A one-dimensional complex A₃BC with contact forces

The real line holds three bosons A of mass 9 and charge −1, one particle B of mass 4 and charge 1 and one particle C of mass 9 and charge 1. H = Σpᵢ²/2mᵢ + Σgᵢⱼδ(xᵢ − xⱼ) over ten pairs (ħ = 1), with the charges' products g(AA) = 1, g(AB) = −1, g(AC) = −1 and g(BC) = 1. Is A₃BC stable, and where is the bottom E of its spectrum?

Decimal bounds, including those on the margin of stability, are rounded outwards (lower ones down, upper ones up). Percentages come from the printed bounds.

A pair of reduced mass μ has the cusp exp(−κ|x|), with κ = −μg: κ(AA) = −1 × 9/2 = −9/2, κ(AB) = 1 × 36/13 = 36/13, κ(AC) = 1 × 9/2 = 9/2 and κ(BC) = −1 × 36/13 = −36/13. So AB is bound at −½ × 36/13 × 1 = −18/13 and AC is bound at −½ × 9/2 × 1 = −9/4.

Hall–Post: the internal kinetic energy is the sum of the pairs' relative ones with weights (mᵢ + mⱼ)/40, and each weight divides that pair's energy. Dropping the AA and BC repulsion leaves E ≥ −3 × (18/13)/(13/40) − 3 × (9/4)/(9/20) = −4695/169 ≥ −27.7811.

Barta: E is at least the least Hψ/ψ of any positive ψ. The product ψ of the ten cusps cancels every δ, and decays in each gap at the rate a = Σκ of the pairs spanning it. With vᵢ = −∂ᵢ ln ψ/mᵢ, the ten orderings up to reflection have
ordering | a | v | Hψ/ψ = −Σ½mv²
AAABC | −45/26, 72/13, 567/26, 279/26 | 5/26, −21/26, −47/26, 36/13, 31/26 | −13365/338
AAACB | −45/26, 72/13, 567/26, 72/13 | 5/26, −21/26, −47/26, 47/26, 18/13 | −945/26
AABAC | −45/26, 72/13, 0, 279/26 | 5/26, −21/26, 18/13, −31/26, 31/26 | −513/26
AABCA | −45/26, 72/13, 0, −45/26 | 5/26, −21/26, 18/13, 5/26, −5/26 | −189/26
AACAB | −45/26, 72/13, −45/26, 72/13 | 5/26, −21/26, 21/26, −21/26, 18/13 | −333/26
AACBA | −45/26, 72/13, −45/26, −45/26 | 5/26, −21/26, 21/26, 0, −5/26 | −2097/338
ABAAC | −45/26, −45/26, 0, 279/26 | 5/26, 0, −5/26, −31/26, 31/26 | −4437/338
ABACA | −45/26, −45/26, 0, −45/26 | 5/26, 0, −5/26, 5/26, −5/26 | −225/338
ACAAB | −45/26, 0, −45/26, 72/13 | 5/26, −5/26, 5/26, −21/26, 18/13 | −189/26
BAAAC | 72/13, −45/26, 0, 279/26 | −18/13, 21/26, −5/26, −31/26, 31/26 | −513/26
The least value, in AAABC, proves E ≥ −13365/338 ≥ −39.5415. The rate between AB and A₂C is −45/26, so ψ is not normalizable and is no trial state.

The v need not be a gradient. Squaring ∂ᵢ + mᵢvᵢ proves E ≥ −max Σ½mv² whenever the separation speeds of two neighbours, before and after their exchange, add up to at least −2g: −2 for AA, 2 for AB, 2 for AC and −2 for BC. The optimum rounds to this, with v reversed and negated in mirror images.
ordering | v | Σ½mv²
AAABC | 0, 0, −0.84, 1.54, 0.15 | 8.01965
AAACB | 0, 0, −0.99, 0.88, 0.27 | 8.04105
AABAC | 0, −0.95, 0.29, −0.09, 0.92 | 8.0747
AABCA | 0, −0.91, 0.87, −0.24, 0.75 | 8.0307
AACAB | 0, −0.99, 0.16, 0.29, 1.25 | 8.0291
AACBA | −0.01, −1.01, 0.52, −0.37, 0.67 | 8.10155
ABAAC | −0.71, −0.27, 0.49, −0.51, 0.86 | 7.99335
ABACA | −0.86, −0.4, −0.18, 0.29, 0.92 | 7.98125
ACAAB | −0.73, −0.17, 0.68, −0.32, 1.22 | 8.0465
BAAAC | −1.08, 0.48, 0, −0.72, 0.72 | 8.0352
In BAAAC, for instance, BA has 1.56 + 0.44 = 2 with ABAAC, AA has 2 × (−0.48) = −0.96, AA has 2 × (−0.72) = −1.44 and AC has 1.44 + 0.56 = 2 with BAACA. Hence E ≥ −8.10155.

For an upper bound, let the rate in a gap depend freely on the two groups that it separates: a = 3.4 for A–A₂BC, 5 for B–A₃C, 8.9 for C–A₃B, 9.2 for A₂–ABC, 3.6 for AB–A₂C, 5 for AC–A₂B and 17 for BC–A₃.
ordering | probability, rounded to sum to 1 | v | Σ½mv² | contacts Σga
AAABC | 0.0113 | −17/45, −29/45, −13/15, 2.025, 89/90 | 18.49 | 3.4 + 9.2 − 17 + 8.9 = 4.5
AAACB | 0.0201 | −17/45, −29/45, −13/15, 4/3, 1.25 | 17.02 | 3.4 + 9.2 − 17 + 5 = 0.6
AABAC | 0.0384 | −17/45, −29/45, 1.05, −13/30, 89/90 | 9.962 | 3.4 − 9.2 − 5 − 8.9 = −19.7
AABCA | 0.1004 | −17/45, −29/45, 1.05, 8/45, 17/45 | 5.501 | 3.4 − 9.2 + 5 − 3.4 = −4.2
AACAB | 0.0948 | −17/45, −29/45, 28/45, −7/45, 1.25 | 7.487 | 3.4 − 9.2 − 3.6 − 5 = −14.4
AACBA | 0.1394 | −17/45, −29/45, 28/45, 0.05, 17/45 | 4.901 | 3.4 − 9.2 + 3.6 − 3.4 = −5.6
ABAAC | 0.0980 | −17/45, −0.05, −7/45, −13/30, 89/90 | 6.002 | −3.4 − 3.6 + 5 − 8.9 = −10.9
ABACA | 0.2565 | −17/45, −0.05, −7/45, 8/45, 17/45 | 1.541 | −3.4 − 3.6 − 5 − 3.4 = −15.4
ACAAB | 0.1745 | −17/45, −8/45, 7/45, −7/45, 1.25 | 4.127 | −3.4 − 5 + 3.6 − 5 = −9.8
BAAAC | 0.0666 | −1.25, 7/45, −7/45, −13/30, 89/90 | 8.588 | −5 + 3.6 + 5 − 8.9 = −5.3
The unrounded entries give E ≤ −5.1890, and sums of 3, 8 and 24 such functions, with identical particles told apart and then symmetrized, give −5.6265, −5.7488 and −5.8361 (4.1 s).

Against E ≤ −5.8361, relative gaps are 376% for Hall–Post, 578% for Barta and 38% for the unrounded v, whose bound is −8.0363 (30 ms). Dropping the AA repulsion lowers that to −12.237. Dropping the BC repulsion lowers that to −9.981. Uncertified, the optimum's multipliers (and the trial state) give probability 0.082 (0.205) to ABACA, 0.131 (0.161) to ACAAB and 0.118 (0.121) to AACAB, the trial state's three likeliest orderings, while ⟨δ⟩ is 0.18 (0.92) for AA, 2.54 (2.20) for AB, 3.36 (3.01) for AC and 1.10 (1.23) for BC.

The same bound on the fragments gives thresholds of at least −5.7489 for A + A₂BC, at least −5.3848 for AB + A₂C, at least −5.1624 for B + A₃C, at least −5.1074 for AC + A₂B, at least −4.0023 for C + A₃B, at least −3.0312 for A₂ + ABC and 0 for BC + A₃. So A₃BC is stable, by at least 0.0872, or about 1.5% of |E|.